A gap from dropping squares of the density: two C–H σ bonds and one C–O σ bond of methyl vinyl ether with its C1–O bond stretched to 2.10 Å

Methyl vinyl ether (C₃H₆O, SMILES COC=C, with its heavy atoms numbered from the left), with its C1–O bond stretched from 1.41 to 2.10 Å. Bond lengths in Å: C1–H6, C1–H7 1.10. We keep 6 electrons in 6 delocalized RHF/6-31G orbitals, named by their main parts, and freeze the other 26. Filled in the mean field: 1 = σ(C1–H6) + σ(C1–H7), 2 = σ(C1–H6) − σ(C1–H7), 3 = σ(C1–O). Empty: 4 = σ*(C1–O), 5 = σ*(C1–H6) + σ*(C1–H7), 6 = σ*(C1–H6) − σ*(C1–H7).
H = Σ h_pq E_pq + ½ Σ (pq|rs) (E_pq E_rs − δ_qr E_ps), where E_pq = a†_p↑ a_q↑ + a†_p↓ a_q↓. It is defined by these rounded integrals, in millihartree, with h_pq = h_qp and (pq|rs) = (qp|rs) = (rs|pq). Any others are small, and are set to zero.
h11 = −3010, h22 = −2681, h33 = −2329, h44 = −2335, h55 = −1949, h66 = −1941, h13 = 40, h14 = −121, h15 = −306, h26 = −234, h34 = −265, h35 = 69, h45 = 28
(11|11) = 593, (11|22) = 528, (11|33) = 329, (11|44) = 437, (11|55) = 544, (11|66) = 512, (22|22) = 531, (22|33) = 310, (22|44) = 411, (22|55) = 502, (22|66) = 521, (33|33) = 571, (33|44) = 490, (33|55) = 295, (33|66) = 314, (44|44) = 544, (44|55) = 394, (44|66) = 423, (55|55) = 542, (55|66) = 502, (66|66) = 539
(12|12) = 136, (13|13) = 37, (14|14) = 49, (15|15) = 105, (16|16) = 51, (23|23) = 10, (24|24) = 19, (25|25) = 70, (26|26) = 121, (34|34) = 163, (35|35) = 13, (36|36) = 11, (45|45) = 24, (46|46) = 26, (56|56) = 109
(11|13) = −45, (11|14) = 23, (11|15) = 92, (11|26) = 31, (11|34) = 106, (11|35) = −17, (11|45) = 4, (22|13) = −39, (22|14) = 17, (22|15) = 41, (22|26) = 39, (22|34) = 102, (22|35) = −10, (22|45) = −1, (33|13) = 60, (33|14) = 15, (33|15) = 41, (33|26) = 53, (33|34) = −116, (33|35) = −6, (33|45) = −11, (44|13) = 34, (44|14) = 48, (44|15) = 85, (44|26) = 97, (44|34) = 11, (44|35) = −18, (44|45) = −10, (55|13) = −53, (55|14) = 3, (55|15) = 62, (55|26) = 4, (55|34) = 101, (55|35) = −15, (55|45) = −3, (66|13) = −33, (66|14) = 22, (66|15) = 37, (66|26) = 48, (66|34) = 106, (66|35) = −9, (66|45) = −1
(12|16) = −27, (12|23) = −22, (12|24) = 2, (12|25) = −57, (12|36) = 27, (12|46) = 38, (12|56) = 106, (13|14) = 25, (13|15) = −3, (13|26) = 19, (13|34) = −34, (13|35) = 6, (13|45) = 8, (14|15) = 17, (14|26) = 32, (14|34) = 27, (14|35) = 5, (14|45) = 19, (15|26) = 77, (15|34) = 32, (15|35) = −27, (15|45) = −15, (16|23) = 14, (16|24) = 17, (16|25) = 51, (16|36) = −9, (16|56) = −45, (23|24) = 11, (23|25) = 14, (23|36) = −1, (23|46) = 2, (23|56) = −23, (24|25) = 8, (24|36) = 5, (24|46) = 14, (24|56) = −9, (25|36) = −19, (25|46) = −17, (25|56) = −68, (26|34) = 30, (26|35) = −25, (26|45) = −18, (34|35) = −13, (34|45) = −1, (35|45) = 15, (36|46) = 15, (36|56) = 23, (46|56) = 27

The aim is a proved window on the lowest singlet level of one symmetry, with a gap that comes from an operator below H whose levels can be written down. The exact low levels and their states were computed first, by diagonalization. No proof relies on them, but they were used to pose the problem, and help to choose the symmetry, where to start, which bounds to try or keep and when to stop. A ket such as |22ud00⟩ is the normalized, spin-adapted configuration with those occupations n1, n2, …, where u and d are single electrons that raise and lower the running spin by ½ (Condon–Shortley phases, creators in orbital order). Numbers are shown rounded, so 0.00 need not be exactly zero, and bounds are rounded outwards. Any number whose inputs aren't all shown comes from unrounded values, and a list of the lowest or largest may stop within a tie.

Setting up
Every term of H conserves the parity of n2 + n6. E₁ ≤ E₂ ≤ … are the levels of H on the 95 singlet configurations of 6 electrons with n2 + n6 even.
Measure energies from ⟨222000|H|222000⟩ = 2h11 + 2h22 + 2h33 + (11|11) + (22|22) + (33|33) + 4(11|22) + 4(11|33) + 4(22|33) − 2(12|12) − 2(13|13) − 2(23|23) = −2·3010 − 2·2681 − 2·2329 + 593 + 531 + 571 + 4·528 + 4·329 + 4·310 − 2·136 − 2·37 − 2·10 = −10043. The mean field of |222000⟩, F_pq = h_pq + Σ_r n_r [(pq|rr) − ½(pr|rq)], has F11 = −876, F22 = −620, F33 = −527, F44 = 110, F55 = 545 and F66 = 570, with the rest at most 2 in size.
The lowest diagonal energies:
  |222000⟩ at 0
  ⟨22ud00|H|22ud00⟩ = F44 − F33 − (33|44) + 2(34|34) = 110 + 527 − 490 + 2·163 = 473 (σ(C1–O) → σ*(C1–O))
  ⟨u22d00|H|u22d00⟩ = F44 − F11 − (11|44) + 2(14|14) = 110 + 876 − 437 + 2·49 = 647
  ⟨220200|H|220200⟩ = 2F44 − 2F33 + (33|33) + (44|44) − 4(33|44) + 2(34|34) = 2·110 + 2·527 + 571 + 544 − 4·490 + 2·163 = 755 (σ(C1–O)² → σ*(C1–O)²)
  |22u0d0⟩ at 803

A trial state for E₁
Let ψ be the normalized lowest state in a trial space of selected configurations, with the mean μ (an upper bound), the residual r = (H − μ)ψ and the variance σ² = |r|². Select |222000⟩. Then μ = 0.0 and σ² = 97100. Adding a configuration f, with residual r and Δ = H_ff − μ, should lower μ by the second-order gain √(Δ²/4 + r²) − Δ/2 ≈ r²/Δ. Each addition cancels its share of σ², but brings new residuals.
Candidates to add:
  |220200⟩: r = 163, Δ = 755, gain 34, share 27%
  |202020⟩: r = 70, Δ = 1535, gain 3.2, share 5%
  |202002⟩: r = 121, Δ = 1608, gain 9.1, share 15%
  |u2d200⟩: r = −38, Δ = 891, gain 1.6, share 1.5%
  |ud20ud⟩: r = −128, Δ = 1980.5, gain 8.2, share 17%
  |022200⟩: r = 49, Δ = 1459, gain 1.6, share 2%
  |022020⟩: r = 105, Δ = 2011, gain 5.5, share 11%
Add all but |u2d200⟩ and |022200⟩, the best five of these for μ. Then μ = −59.796 and σ² = 23600. If the first level is E and the second is at least β > μ, then ⟨(H − E)(H − β)⟩ ≥ 0 gives Temple's bound E ≥ μ − σ²/(β − μ), whose last term is the loss.

Dropping every square
For any occupations ν, put ρ_pp = n_p − ν_p and, for p < q, ρ_pq = E_pq + E_qp. With a and b running over these pairs, H = c + Σ u_a ρ_a + W, where W = ½ Σ (a|b) ρ_a ρ_b and u_pq = h_pq + Σ_r [ν_r (pq|rr) − ½(pr|rq)]. Any part of W with a positive definite matrix is a sum of squares and can be dropped, as in Onsager's argument.
Take ν from |222000⟩, so that u_pq = F_pq + ½ Σ_r (ν_r − 1)(pr|rq):
  u11 = −876 + ½(593 + 136 + 37 − 49 − 105 − 51) = −595.5
  u22 = −620 + ½(136 + 531 + 10 − 19 − 70 − 121) = −386.5
  u33 = −527 + ½(37 + 10 + 571 − 163 − 13 − 11) = −311.5
  u44 = 110 + ½(49 + 19 + 163 − 544 − 24 − 26) = −71.5
  u55 = 545 + ½(105 + 70 + 13 − 24 − 542 − 109) = 301.5
  u66 = 570 + ½(51 + 121 + 11 − 26 − 109 − 539) = 324.5
  u14 = −2 + ½(23 + 2 − 34 − 48 + 15) = −23
  u34 = −1 + ½(25 + 11 − 116 − 11 − 15 − 15) = −61.5
  u15 = 3.5, u26 = 9.5, u35 = −3, u45 = −1
There W has the mean ½ Σ (pq|pq)⟨ρ_pq²⟩ = 49 + 105 + 51 + 19 + 70 + 121 + 163 + 13 + 11 = 602, so c = −602. The rounded matrix (a|b) is positive definite, by an exact check, once 1.5 is added to each (pq|pq) with p < q. As ρ_pq² ≤ 4, this shows that W ≥ −½·1.5·4·15 = −45. That leaves the one-electron operator 1940 + Σ u_pq E_pq. Rotating the orbitals within each symmetry to diagonalize u turns its diagonal into −596.5, −386.6, −326.3, −55.7, 301.5 and 324.6. The lowest fillings in this sector:
  222000, one singlet: 1940 − 2·596.5 − 2·386.6 − 2·326.3 = −678.8
  221100, one singlet: −678.85 + 326.25 − 55.7 = −408.3
  122100, one singlet: −678.8 + 596.5 − 55.7 = −138.0
So E₁ ≥ −679 and E₂ ≥ −409. With β = −409, which isn't above μ, there's no bound yet.

Keeping squares within bonds
To keep more, split the orbitals into pieces, and keep back from W some squares within single pieces. Borrow ½ε ρ_pq² for each pair across pieces, with ε the least whole number that makes the rest positive definite given Σ ρ_pp = 0. For such a pair u ρ_pq − ½ε ρ_pq² ≥ −(|u| + ε) m, where m can be n_p + n_q, 2 or 4 − n_p − n_q, and we take these for ν_p + ν_q below, at and above 2. What remains is a sum of independent pieces, whose levels add.
The pieces are (1,5), (2,6) and (3,4). With nothing kept, ε = 3 and level 2 is β = −463, with the second singlet of (3,4). Each round scans a grid of multiples for each square, and a grid of changes to all of them at once. Each row is the best of one scan.
Changing these multiples of squares, with any others as they were (a negative one is borrowed):
  15(ρ34 + 0.4(ρ44 − ρ33))²: ε = 3, β = −385
  −100(ρ11 + ρ55)²: ε = 1, β = −431
  −50(ρ22 + ρ66)²: ε = 1, β = −431
  −50(ρ33 + ρ44)²: ε = 2, β = −447
  5(ρ15 − 0.1(ρ55 − ρ11))², 5ρ26², 5(ρ34 + 0.4(ρ44 − ρ33))², −25(ρ11 + ρ55)², −25(ρ22 + ρ66)² and −25(ρ33 + ρ44)²: ε = 1, β = −397
Keep 15(ρ34 + 0.4(ρ44 − ρ33))². Level 2 then has the second singlet of (3,4).
Changing these multiples of squares:
  20(ρ34 + 0.4(ρ44 − ρ33))²: ε = 5, β = −400
  −100(ρ11 + ρ55)²: ε = 1, β = −353
  −10(ρ22 + ρ66)²: ε = 1, β = −354
  10(ρ33 + ρ44)²: ε = 3, β = −385
  5(ρ15 − 0.1(ρ55 − ρ11))², 5ρ26², 20(ρ34 + 0.4(ρ44 − ρ33))², −25(ρ11 + ρ55)², −25(ρ22 + ρ66)² and −25(ρ33 + ρ44)²: ε = 3, β = −403
Keep −100(ρ11 + ρ55)². Level 2 then has the second singlet of (3,4).
Changing these multiples of squares:
  5(ρ15 − 0.1(ρ55 − ρ11))²: ε = 1, β = −343
  5ρ26²: ε = 1, β = −343
  10(ρ34 + 0.4(ρ44 − ρ33))²: ε = 1, β = −379
  −75(ρ11 + ρ55)²: ε = 1, β = −353
  −10(ρ22 + ρ66)²: ε = 1, β = −354
  −10(ρ33 + ρ44)²: ε = 1, β = −354
  5(ρ15 − 0.1(ρ55 − ρ11))², 5ρ26² and 20(ρ34 + 0.4(ρ44 − ρ33))²: ε = 6, β = −402
Keep 5(ρ15 − 0.1(ρ55 − ρ11))². Level 2 then has the second singlet of (3,4).
Changing these multiples of squares:
  10(ρ15 − 0.1(ρ55 − ρ11))²: ε = 2, β = −349
  5ρ26²: ε = 1, β = −333
  10(ρ34 + 0.4(ρ44 − ρ33))²: ε = 1, β = −369
  −75(ρ11 + ρ55)²: ε = 1, β = −343
  −10(ρ22 + ρ66)²: ε = 1, β = −344
  −10(ρ33 + ρ44)²: ε = 1, β = −344
  10(ρ15 − 0.1(ρ55 − ρ11))², 5ρ26², 20(ρ34 + 0.4(ρ44 − ρ33))², −125(ρ11 + ρ55)², −25(ρ22 + ρ66)² and −25(ρ33 + ρ44)²: ε = 3, β = −394
Keep 5ρ26². Level 2 then has the second singlet of (3,4).
Keeping 5(ρ15 − 0.1(ρ55 − ρ11))² + 5ρ26² + 15(ρ34 + 0.4(ρ44 − ρ33))² − 100(ρ11 + ρ55)², an exact check allows ε = 1. The pairs across pieces take c to −666 and the u_pp to −593.5, −384.5, −309.5, −74.5, 298.5 and 322.5. Each piece's levels, for 0, 1, 2, … electrons:
  (1,5): 787; 499, 1391; singlets 10, 912, 1795 and triplet 892; 204, 1096; 197
  (2,6): 769; 389, 1097; singlets 10, 727, 1424 and triplet 707; 327, 1035; 645
  (3,4): 629; 321, 587; singlets 12, 314, 547 and triplet 245; −63, 203; −139
The lowest sums that can be a singlet:
  nothing excited: −666 + 9.93 + 9.68 + 12.36 = −634.03
  the second singlet of (3,4): −666 + 9.9 + 9.7 + 313.6 = −332.8
  one electron in (2,6) and three electrons in (3,4): −666 + 9.9 + 389.4 − 62.5 = −329.2
So E₁ ≥ −635 and E₂ ≥ −333. With β = −333, which isn't above μ, there's no bound yet.

Keeping the Coulomb terms
For a diagonal bound, keep back C = ½κ Σ (pp|qq) ρ_pp ρ_qq − ½η Σ ρ_pp² from W, and borrow ½ε ρ_pq² for each p < q, with ε large enough that the rest is positive definite given Σ ρ_pp = 0. Since ρ_pq is at most m = 2 − |n_p + n_q − 2| in size, H is at least the diagonal B = c + Σ u_pp ρ_pp + C − Σ |u_pq| m − ½ε Σ m². Scan 21 pairs of κ and η. With β for level 2 of B, these rows have the best pair and some others:
  κ = 0 and η = 0: ε = 1.5, β = −559
  κ = 0.5 and η = 0: ε = 128.5, β = −2752
  κ = 0.8 and η = 0: ε = 627, β = −17671
  κ = 1 and η = 5: ε = 10363.5, β = −309757
  κ = 1 and η = 10: ε = 5103.5, β = −151972
  κ = 1 and η = 20: ε = 2474, β = −73117
  κ = 1 and η = 40: ε = 1159.5, β = −33742
With κ = 0 and η = 0, an exact check allows ε = 1.5, and B is lowest in this sector for these occupations:
  222000, one singlet: −602 + 0 + 0 − 201 − 27 = −830
  221100, one singlet: −602 + 240 + 0 − 176 − 21 = −559
  220200, one singlet: −602 + 480 + 0 − 151 − 27 = −300
So E₁ ≥ −830 and E₂ ≥ −559. With β = −559, which isn't above μ, there's no bound yet.

Giving the squares back to the lowest configurations
On |222000⟩, |22ud00⟩, |220200⟩, |u22d00⟩, |22u0d0⟩, |2u200d⟩ and |202200⟩, B is −830, −559, −300, −236, −147, −113 and −14, whereas H_ff is 0, 473, 755, 647, 803, 911 and 929. On the rest, B ≥ 28. Of six such sets of lowest configurations that were tried, this one best combines a wide gap with a small matrix.
Let i and j run over a model space, and on the span of the other configurations let H be at least a diagonal matrix with entries b_f > e. Completing the square in their amplitudes folds them into the effective Hamiltonian M_ij = H_ij − Σ_f H_if H_fj/(b_f − e) (Löwdin's partitioning). As H − e has no more negative eigenvalues than M − e, and M falls as e rises, level k is at least the lesser of e and M's k-th eigenvalue.
Fold into |222000⟩, |22ud00⟩, |220200⟩, |u22d00⟩, |22u0d0⟩, |2u200d⟩ and |202200⟩, with b_f = B_f and e = −5. This e is a round value near the best one, which was found numerically. The largest terms:
  |220ud0⟩: couplings −18, −15, −1.4, −6, 231, 0, 0; H_ff = 1304, b_f − e = 123
  |2uud0d⟩: couplings 43, 37, 52, 9.8, −11, −1.2, −8.7; H_ff = 1259, b_f − e = 151
  |2udu0d⟩: couplings −35, −42, −26, 33, 19, −4.9, −1; H_ff = 1017, b_f − e = 151
  |2u020d⟩: couplings 0, 55, 105, 0, 0, 163, −1.4; H_ff = 1676, b_f − e = 422
  |u220d0⟩: couplings 1.4, 56, 0, 30, 0, 48, 0; H_ff = 1087, b_f − e = 103
  |u2d200⟩: couplings −38, −65, −28, 121, −19, 0, 31; H_ff = 891, b_f − e = 34
  |022200⟩: couplings 49, −35, 37, 33, 0, 0, 136; H_ff = 1459, b_f − e = 351
Then:
  M11 = 0 − 38²/34 − 121²/597 − 128²/808 − … = −167
  M22 = 473 − 65²/34 − 56²/103 − 121²/868 − … = 207
  M33 = 755 − 105²/422 − 28²/34 − 107²/583 − … = 601
  M44 = 647 − 121²/34 − 76²/474 − 121²/1191 − … = 138
  M24 = 21 + 65·121/34 − 56·30/103 + 42·33/151 + … = 242
M's lower triangle:
  |222000⟩: −167
  |22ud00⟩: −104, 207
  |220200⟩: 94, 72, 601
  |u22d00⟩: 126, 242, 145, 138
  |22u0d0⟩: 13, −14, −10, 83, 299
  |2u200d⟩: 7, −7, −40, 8, −25, 774
  |202200⟩: 37, 59, 25, −115, 18, 25, 821
Its lowest eigenvalues are −303, 3, 293, 363 and 687. So E₂ ≥ −5. With β = −5, E₁ ≥ −59.796 − 23640/54.8 = −492.

Improving the trial state for E₁
The largest |r| are 48 on |ud2u0d⟩, 46 on |2ud0ud⟩ and 46 on |022002⟩. Totals above each cut:
  above 30: 10 configurations, gain 11, share 66%
  above 20: 21 configurations, gain 15, share 94%
  above 5: 34 configurations, gain 15, share 99.1%
Add all above 20, and then any whose new residuals are above it, which takes the trial space from six to 28 configurations. Then μ = −75.8 and σ² = 3090. So E₁ ≥ −75.76 − 3090/70.8 = −120. From here, aim for a window of at most 20 on E₁.
The largest |r| are 16 on |ududud⟩, 15 on |020202⟩ and 14 on |02ud20⟩. This step's goal is to bring the window on E₁ below 18.4. Of the cuts on |r| that were tried (10 and 5), take the highest that meets the goal. Add all above 10, and then any whose new residuals are above it, which takes the trial space from 28 to 41 configurations. Then μ = −76.8 and σ² = 1170. So E₁ ≥ −76.8 − 1170/71.8 = −93.1.

Result
So E₁ lies in [−93.1, −76.8], a window of 16.3. Diagonalization gives E₁ = −77.41 and E₂ = 350 (computed).
Temple's loss with each β, for the states with σ² = 23600 and 1170:
  no squares kept, β = −409: no bound
  squares within bonds, β = −333: no bound
  Coulomb terms, β = −559: no bound
  folding, β = −5: 430 and 16
  the exact E₂, β = 350: 58 and 2.7

A second case: the π electrons of methyl vinyl ether with its O–C3–C4–H9 dihedral at 150°

Methyl vinyl ether (C₃H₆O, SMILES COC=C, with its heavy atoms numbered from the left), turned about its C3–C4 bond so that the dihedral O–C3–C4–H9 is 150° (from 180°). Bond lengths in Å: C3–C4 1.32. We keep 4 electrons in 3 localized RHF/6-31G orbitals, and freeze the other 28. Filled in the mean field: 1 = p(O), 2 = π(C3–C4). Empty: 3 = π*(C3–C4).
Now H has these integrals:
h11 = −1799, h22 = −1367, h33 = −1118, h12 = −100, h13 = 56, h23 = −114
(11|11) = 738, (11|22) = 271, (11|33) = 318, (22|22) = 455, (22|33) = 460, (33|33) = 494
(12|12) = 7, (13|13) = 35, (23|23) = 136
(11|12) = 10, (11|13) = −105, (11|23) = 60, (22|12) = 2, (22|13) = 38, (22|23) = −5, (33|12) = 7, (33|13) = 33, (33|23) = 19
(12|13) = 2, (12|23) = 27, (13|23) = −6

The aim is a proved window on the lowest singlet level, with a gap that comes from an operator below H whose levels can be written down. Again the exact levels and states were used to pose the problem, and help to choose where to start, which bounds to try or keep and when to stop.

Setting up
E₁ ≤ E₂ ≤ … are the levels of H on the 6 singlet configurations of 4 electrons.
Measure energies from ⟨220|H|220⟩ = 2h11 + 2h22 + (11|11) + (22|22) + 4(11|22) − 2(12|12) = −2·1799 − 2·1367 + 738 + 455 + 4·271 − 2·7 = −4069. The mean field of |220⟩ has F11 = −526, F22 = −377, F33 = 267 and F12 = −88, with the rest at most 1 in size.
The lowest diagonal energies:
  |220⟩ at 0
  ⟨2ud|H|2ud⟩ = F33 − F22 − (22|33) + 2(23|23) = 267 + 377 − 460 + 2·136 = 456 (π → π*)
  ⟨u2d|H|u2d⟩ = F33 − F11 − (11|33) + 2(13|13) = 267 + 526 − 318 + 2·35 = 545 (p(O) → π*)
  |202⟩ at 669, |ud2⟩ at 824

A trial state for E₁
Select |220⟩. Then μ = 0.0 and σ² = 19800.
Candidates to add:
  |202⟩ (π² → π*²): r = 136, Δ = 669, gain 27, share 93%
  |022⟩: r = 35, Δ = 1616, gain 0.76, share 6%
Add |202⟩, the best one of these for μ. Then μ = −26.59 and σ² = 1950. Instead, |022⟩ gives μ = −0.8, σ² = 18600.

Dropping every square
Take ν from |220⟩, so that u_pq = F_pq + ½ Σ_r (ν_r − 1)(pr|rq):
  u11 = −526 + ½(738 + 7 − 35) = −171
  u22 = −377 + ½(7 + 455 − 136) = −214
  u33 = 267 + ½(35 + 136 − 494) = 105.5
  u13 = 0 + ½(−105 + 27 − 33) = −55.5
  u12 = −79, u23 = −12
There W has the mean ½ Σ (pq|pq)⟨ρ_pq²⟩ = 35 + 136 = 171, so c = −171. The rounded matrix (a|b) is positive definite, by an exact check, once 0.5 is added to each (pq|pq) with p < q. As ρ_pq² ≤ 4, this shows that W ≥ −½·0.5·4·3 = −3. That leaves the one-electron operator 596 + Σ u_pq E_pq. Rotating the orbitals to diagonalize u turns its diagonal into −116.4, −279.3 and 116.3. The lowest fillings in this sector:
  220, one singlet: 596 − 2·116.4 − 2·279.33 = −195.5
  121, one singlet: −195.5 + 116.4 + 116.3 = 37.2
  211, one singlet: −195.5 + 279.3 + 116.3 = 200.1
So E₁ ≥ −196 and E₂ ≥ 37. With β = 37, E₁ ≥ −26.59 − 1950/63.6 = −57.3.

Keeping the Coulomb terms
Scan 21 pairs of κ and η. With β for level 2 of B, these rows have the best pair and some others:
  κ = 0 and η = 0: ε = 0, β = −96.5
  κ = 0.5 and η = 0: ε = 31.5, β = −97
  κ = 0.8 and η = 0: ε = 140.5, β = −420
  κ = 1 and η = 5: ε = 2976.5, β = −11582
  κ = 1 and η = 10: ε = 1463, β = −5548
  κ = 1 and η = 20: ε = 706.5, β = −2562
  κ = 1 and η = 40: ε = 329.5, β = −1134
With κ = 0 and η = 0, an exact check allows ε = 0, and B is lowest in this sector for these occupations:
  220, one singlet: −171 + 0 + 0 − 135 + 0 = −306
  121, one singlet: −171 + 276.5 + 0 − 202 + 0 = −96.5
  211, one singlet: −171 + 319.5 + 0 − 158.5 + 0 = −10
So E₁ ≥ −306 and E₂ ≥ −97. With β = −97, which isn't above μ, there's no bound yet.
Keeping squares within bonds was also tried, and gives β = 5 (computed), so it isn't used. Treating the lowest few configurations exactly was also tried, and gives β = 179 in the best try (computed), but the simpler bounds above are kept.

Improving the trial state for E₁
Candidates to add:
  |2ud⟩: r = −0.19·33 − 0.981·1.4 = −7.6, Δ = 483, gain 0.12, share 3%
  |u2d⟩: r = 0.192·38.2 = 7.33, Δ = 572, gain 0.094, share 3%
  |ud2⟩ (p(O) π → π*²): r = 0.1919·99 + 0.981·8.485 = 27.32, Δ = 851, gain 0.88, share 38%
  |022⟩ (p(O)² → π*²): r = 0.981·35 − 0.19·7 = 33, Δ = 1643, gain 0.66, share 56%
Add |ud2⟩ and |022⟩, the best two of these for the window. Then μ = −28.30 and σ² = 80.3. So E₁ ≥ −28.298 − 80.3/65.3 = −29.53.

Result
So E₁ lies in [−29.53, −28.29], a window of 1.24. Diagonalization gives E₁ = −28.475 and E₂ = 402 (computed).
Temple's loss with each β, for the states with σ² = 1950 and 80.3:
  no squares kept, β = 37: 31 and 1.2
  Coulomb terms, β = −97: no bound
  the exact E₂, β = 402: 4.5 and 0.19